Barta bounds for the 4fσ level of NBe¹⁰⁺ at R = 3

An electron in ℝ³ has H = −½Δ − 7/r_A − 4/r_B in atomic units, with A and B fixed 3 apart. With ξ = (r_A+r_B)/3 and η = (r_B−r_A)/3, 4fσ is f(ξ)g(η), where f has no node and g has 3 nodes. We enclose its energy E without any integral.

Bounds are rounded outwards (lower ones down, upper ones up). Gaps come from the printed bounds.

For E = −(2/9)p², 2r_Ar_B(H−E) acts on fg as the sum of
X = −(ξ²−1)∂² − 2ξ∂ + p²(ξ²−1) − 33ξ and Y = −(1−η²)∂² + 2η∂ + p²(1−η²) − 9η.
X's lowest eigenvalue α and Y's fourth β grow with p and cancel at 4fσ, so α + β ≥ 0 at some p proves E ≥ −(2/9)p². Barta's inequality, applied between the nodes, keeps them within the ranges of Xf/f and Yg/g for trial functions with the right numbers of nodes. These ratios have poles unless Xf and Yg vanish at the nodes.

From below, take p = 5.5, t = (ξ−1)/(ξ+1) in [0,1), and f = (ξ+1)^(2) e^(−5.5ξ). Then Xf/f has the term (11×3 − 33)ξ = 0, and the rest is −24 − 4t, which runs from −24.000 at t = 0 to −28.000 at 1. So α ≥ −28.00.
Put g = (η+0.87)(η−0.57)(η−0.93)exp(∫v dη) with v = ℓ + (η+0.87)(η−0.57)(η−0.93)(−1.4), where ℓ ≈ 1.376 + 3.330η − 1.067η² has the least degree that makes Yg vanish at −0.87, 0.57 and 0.93. Then Yg/g = 30.25 − 9η − 30.25η² − (1−η²)(4.949 + 6.080η + 15.023η² − 3.677η³ − 12.328η⁴ + 0.518η⁵ + 1.96η⁶) + 2η(0.730 + 4.415η − 0.185η² − 1.4η³) − (−5.186 − 11.172η − 29.207η² + 2.873η³ + 8.4η⁴), the last bracket coming from differentiating the factor (η+0.87)(η−0.57)(η−0.93). That is
30.488 − 2.447η − 2.287η² + 6.514η³ + 16.151η⁴ − 4.195η⁵ − 14.288η⁶ + 0.518η⁷ + 1.96η⁸,
whose turning and end values are 31.634 at η = −1, 32.192 at −0.87, 29.822 at 0.33, 32.811 at 0.92 and 32.413 at 1. So β ≥ 29.82, α + β ≥ 1.82, and E ≥ −(2/9)(5.5)² ≥ −6.73. Here and below, coefficients are shown rounded, but each step and value uses the exact ones.

From above, take p = 4.73, and f = (ξ+1)^(2.488) e^(−4.73ξ). Then Xf/f has the term (9.46×3.488 − 33)ξ ≤ −0.00352, and the rest is −26.024 − 6.190t, which runs from −26.024 at t = 0 to −32.215 at 1. Adding the ξ term's −0.00352, α ≤ −26.02.
Put g = (η+0.823)(η−0.484)(η−0.915)exp(∫v dη) with v = ℓ + (η+0.823)(η−0.484)(η−0.915)(−0.539), where ℓ ≈ 1.238 + 2.336η − 0.777η² has the least degree that makes Yg vanish at −0.823, 0.484 and 0.915. Then Yg/g = 22.373 − 9η − 22.373η² − (1−η²)(3.804 + 4.732η + 4.799η² − 3.657η³ − 2.713η⁴ + 0.502η⁵ + 0.291η⁶) + 2η(1.042 + 2.718η − 0.466η² − 0.539η³) − (−7.212 − 10.823η − 17.119η² + 3.418η³ + 3.234η⁴)
= 25.781 − 0.825η − 0.813η² + 4.039η³ + 3.199η⁴ − 4.160η⁵ − 3.003η⁶ + 0.502η⁷ + 0.291η⁸,
whose turning and end values are 25.898 at η = −1, 25.663 at −0.72, 25.890 at −0.23, 25.583 at 0.31, 25.998 at 0.76 and 25.012 at 1. So β ≤ 26.00, α + β ≤ −0.02, and E ≤ −(2/9)(4.73)² ≤ −4.97.

At p = 5.5, β's floor 29.82 becomes 26.92 with the node −0.87 at −0.92, 24.77 with the node −0.87 at −0.82, 25.92 with the node 0.57 at 0.52, 28.36 with the node 0.57 at 0.62, 9.93 with the node 0.93 at 0.88, −155.21 with the node 0.93 at 0.98 and 28.60 without the coefficient −1.4. Without (ξ+1)^(2), Xf/f would fall like −22ξ and give no bound.

Tuning p, the nodes and the polynomials in the two exponents, of the listed degrees in t and η, gives these bounds on E. It starts from a fit to the finite-difference results below. The slack is how far the floors lie under α and β at the true p.
degrees | lower | upper | gap/(−E) | slack under α, β | time
0, 3 | −6.36 | −4.92 | 28% | 6, 0.8 | 70 ms
0, 4 | −6.15 | −4.99 | 23% | 6, 0.2 | 70 ms
1, 5 | −5.125 | −5.082 | 0.84% | 0.005, 0.05 | 80 ms
1, 6 | −5.119 | −5.090 | 0.57% | 0.005, 0.03 | 0.1 s
2, 7 | −5.1132 | −5.1103 | 0.057% | 0.0009, 0.005 | 90 ms
3, 9 | −5.11199 | −5.11171 | 0.0055% | 8×10⁻⁶, 0.0007 | 0.1 s
4, 11 | −5.111854 | −5.111816 | 0.00074% | <10⁻⁶, 0.0001 | 0.1 s

Finite differences, uncertified, give E ≈ −5.11183 and α = −β ≈ −26.21, with g vanishing at η ≈ −0.827, 0.492 and 0.917.